The third heavy-hole miniband of a Ge/SiGe superlattice with five layers in 9.1 nm

At zero in-plane momentum, a heavy hole's envelope u(z) has H = −(d/dz) p (d/dz) + V, with p = (38.1/m) meV nm² for a relative mass m. These model layers repeat without end:

layer | material | d (nm) | V (meV) | m
1 | Si0.3Ge0.7 | 0.8 | 210 | 0.22
2 | Ge | 3 | 0 | 0.2
3 | Si0.15Ge0.85 | 0.8 | 100 | 0.21
4 | Si0.3Ge0.7 | 0.5 | 210 | 0.22
5 | Ge | 4 | 0 | 0.2

Enclose miniband 3 for all Bloch vectors, in meV.

All bounds are rounded outwards (lower ones down, upper ones up). Widths, gaps and percentages come from the printed bounds.

A free (Neumann) cut lets u jump, so it can only lower the levels. A hard (Dirichlet) one forces u = 0, and can only raise them. Neither leaves any dependence on the Bloch vector. Cutting all five interfaces leaves boxes with levels V + p(jπ/d)², from j = 0 if free and j = 1 if hard. Here p ≈ 173.18, 190.50, 181.43, 173.18, 190.50 and pπ²/d² ≈ 2670.7, 208.91, 2797.9, 6836.9, 117.51. Rounded outwards, the free levels start 0, 0, 100, 117 and the hard ones 118, 209, 471, 836.

Cutting through the middles of layers 1 and 4 leaves two wells.

between layers | lowest free levels ≥ | lowest hard levels ≤
1 and 4 | 39.0, 178.1 | 99.5, 393.6
4 and 1 | 23.6, 139.0, 403.0 | 85.9, 343.6, 774.1

Sorted, these put miniband 3 in [139.0, 343.6] and miniband 4 above 178.1, which doesn't separate them.

Each level is certified by a count. A layer's solution with end values u and w gives ⟨H − E⟩ = a(u² + w²) − 2buw, where q = √(|E − V|/p), a = pq cot qd and b = pq/sin qd (hyperbolic if E < V). Adding these forms gives an exact Schur complement, a cyclic matrix in which neighbouring interfaces couple by −b (the last by +b if u is antiperiodic). So the levels below E number Σ ⌊qd/π⌋, over layers with E > V, plus that matrix's negative pivots (Wittrick–Williams).

By Floquet theory the bottom of miniband 3 is the third periodic level. At E = 156.6, with p and q unrounded in the later columns:

layer | E − V | q | qd | a | b
1 | −53.4 | 0.5553 | 0.444 | 230.533 | 209.518
2 | 156.6 | 0.9067 | 2.720 | −385.125 | 422.082
3 | 56.6 | 0.5585 | 0.447 | 211.488 | 234.512
4 | −53.4 | 0.5553 | 0.278 | 355.218 | 341.953
5 | 156.6 | 0.9067 | 3.627 | 327.690 | −370.422

From the interface before layer 1, the diagonal is 558.223, −154.592, −173.637, 566.706, 682.908 and the corner entry 370.422. These rounded entries have pivots 558, −233, 590, 474, 0.29, of the same signs as the exact ones, so the count is 1 + 1 = 2 and the bottom is above 156.6.

The top of miniband 3 is the third antiperiodic level. At E = 227.9:

layer | E − V | q | qd | a | b
1 | 17.9 | 0.3215 | 0.257 | 211.68 | 218.88
2 | 227.9 | 1.0938 | 3.281 | 1481.71 | −1496.29
3 | 127.9 | 0.8396 | 0.672 | 191.61 | 244.78
4 | 17.9 | 0.3215 | 0.161 | 343.38 | 347.86
5 | 227.9 | 1.0938 | 4.375 | 73.08 | −220.81

From the interface before layer 1, the diagonal is 284.76, 1693.39, 1673.32, 534.99, 416.46 and the corner entry −220.81. These rounded entries have pivots 285, 1525, 205, 243, −0.41, of the same signs as the exact ones, so the count is 2 + 1 = 3 and the top is below 227.9.

Bisecting on the same count gives the levels for each choice of cut:

cut at | bottom ≥ | top ≤ | excess over the last row's width | time
every interface | 100 | 471 | 421% | –
every barrier | 139.0 | 343.6 | 187% | 0.1 s
middle of layer 1 only | 154.8 | 235.2 | 13% | 31 ms on average
middle of layer 2 only | 94 | 254 | 125% | –
middle of layer 3 only | 154.3 | 229.5 | 5.7% | –
middle of layer 4 only | 155.3 | 242.8 | 23% | –
middle of layer 5 only | 92 | 229 | 92% | –
no cut | 156.65 | 227.82 | – | 28 ms

The free cut in layer 1 loses about 1.9 at the bottom. Adding γu² just after it and subtracting γu² just before it changes nothing in the uncut crystal, but makes the bound 156.18 at γ = −16, 156.65 at γ = −32 and 154.81 at γ = −65 meV nm. These γ are chosen from the uncut crystal's edge state, as about half, once and twice its p(du/dz)/u ≈ −32.4 there.

With no cut, the bottom is also at most 156.66 and the top at least 227.81, so the width lies in [71.15, 71.17]. Miniband 2 ends in [92.75, 92.76], so the gap below lies in [63.89, 63.91]. Miniband 4 starts in [255.10, 255.11], so the gap above lies in [27.28, 27.30].